Relaxation rate of a birth–death process with mate-limited reproduction

A count n = 0, 1, 2, … rises by one at rate b(n) = 3(n + 1)/(n + 5) + 4n²/(n + 4) (saturable gain + mate-limited reproduction) and falls by one at rate d(n) = 0.2n(n + 6) + 3 min(n, 6) (recombination with an excess partner + service). Bound the generator's gap Δ, with no cut-off on n.

Bounds are rounded outwards (lower ones down, upper ones up), and the constant B in Hardy's inequality is rounded up. Percentages come from the printed bounds.

For any observable f, the differences f(n+1) − f(n) decay under a tridiagonal matrix whose row n is −d(n), a(n) = b(n) + d(n+1), −b(n+1). Constants drop out, so its lowest level is Δ. A positive trial vector with successive ratios v(n) gives Chen's Barta-type bound Δ ≥ inf κ(n), κ = a(n) − d(n)/v(n−1) − b(n+1)v(n).
With v = 1, κ = (2n⁴ + 17n³ − 47n² − 462n + 120)/[5(n + 5)(n + 4)(n + 6)] for n ≥ 6, and runs 3.2, 2.65, 2.51, 2.58, 124/45, 3.00, 16/55, 0.608, 0.944, …. Its least value is at n = 6, so Δ ≥ 16/55.
With v = 5/4, κ = (4n⁵ + 24n⁴ + 81n³ + 1391n² + 11630n + 40200)/[100(n + 5)(n + 4)(n + 6)] for n ≥ 6, and runs 2.75, 2.54, 2.69, 3.04, 127/36, 4.12, 999/550, 2.00, 2.26, …. Its least value is at n = 6, so Δ ≥ 999/550.

From π(n+1)/π(n) = b(n)/d(n+1), the equilibrium π runs 0.852, 0.116, 0.023, 0.0062, 0.0021, …, with median 0. Hardy's inequality gives Δ ≥ 1/(4B), where B is the largest product of a tail's probability and the resistance Σ1/(πb) between it and the median. From the unrounded π, the largest is 0.148 × 1.96 for n ≥ 1. So Δ ≥ 1/(4 × 0.291) ≥ 0.859.

To force κ ≥ x, take p(n) = b(n+1)v(n) from the pivots p(n) = a(n) − x − b(n)d(n)/p(n−1). Long values of b, d and a are shown to five digits, but used unrounded:
n | b | d | a | p at x = 2.85, rounded down | at 2.87, up
0 | 0.6 | 0 | 5 | 2.15 | 2.13
1 | 1.8 | 4.4 | 11 | 4.466 | 4.412
2 | 83/21 | 9.2 | 1927/105 | 7.36 | 7.241
3 | 93/14 | 14.4 | 373/14 | 10.79 | 10.57
4 | 29/3 | 20 | 107/3 | 14.89 | 14.51
5 | 581/45 | 26 | 2039/45 | 19.91 | 19.31
6 | 897/55 | 32.4 | 2888/55 | 23.11 | 22.28
7 | 218/11 | 36.2 | 3312/55 | 26.32 | 25.15
8 | 913/39 | 40.4 | 2668/39 | 29.62 | 27.94
9 | 2463/91 | 45 | 7013/91 | 33.09 | 30.61
10 | 1077/35 | 50 | 3016/35 | 36.82 | 33.04
11 | 2071/60 | 55.4 | 5743/60 | 40.93 | 34.98
12 | 651/17 | 61.2 | 8984/85 | 45.58 | 35.83
13 | 2147/51 | 67.4 | 5921/51 | 50.99 | 34.04
14 | 7853/171 | 74 | 126.92 | – | 24.22
15 | 4728/95 | 81 | 13126/95 | – | −31.14
As p(13) ≥ b(14), continue with v = 1. Then κ(14 + j) − 2.85 ≥ (8j⁴ + 459j³ + 8827j² + 59006j + 41800)/[20(j + 19)(j + 18)(j + 20)] ≥ 0, so Δ ≥ 2.85. The pivot −31.14 shows that a finite block has a level at or below 2.87, so Δ ≤ 2.87.

The same two tests, with x optimized:
pivots kept | tail v | Δ ≥ | Δ ≤ | width over the best upper bound | seconds
4 | 9/7 | 1.82 | 3.24 | 50% | 0.2
7 | 5/4 | 1.99 | 3.00 | 35% | 0.2
11 | 11/10 | 2.843 | 2.903 | 2.1% | 0.2
15 | 1 | 2.8602 | 2.8714 | 0.39% | 0.2
19 | 1 | 2.86113 | 2.8629 | 0.062% | 0.2
22 | 1 | 2.86130 | 2.86161 | 0.011% | 0.2
26 | 1 | 2.86133 | 2.86136 | 0.0010% | 0.2

So 2.86133 ≤ Δ ≤ 2.86136, a width of 0.0010% of the upper bound. Hardy reaches 30% of that bound, and v = 5/4 reaches 63%. The test function n has ⟨b⟩/Var n ≈ 0.893/0.308, about 1.01 times that bound (uncertified).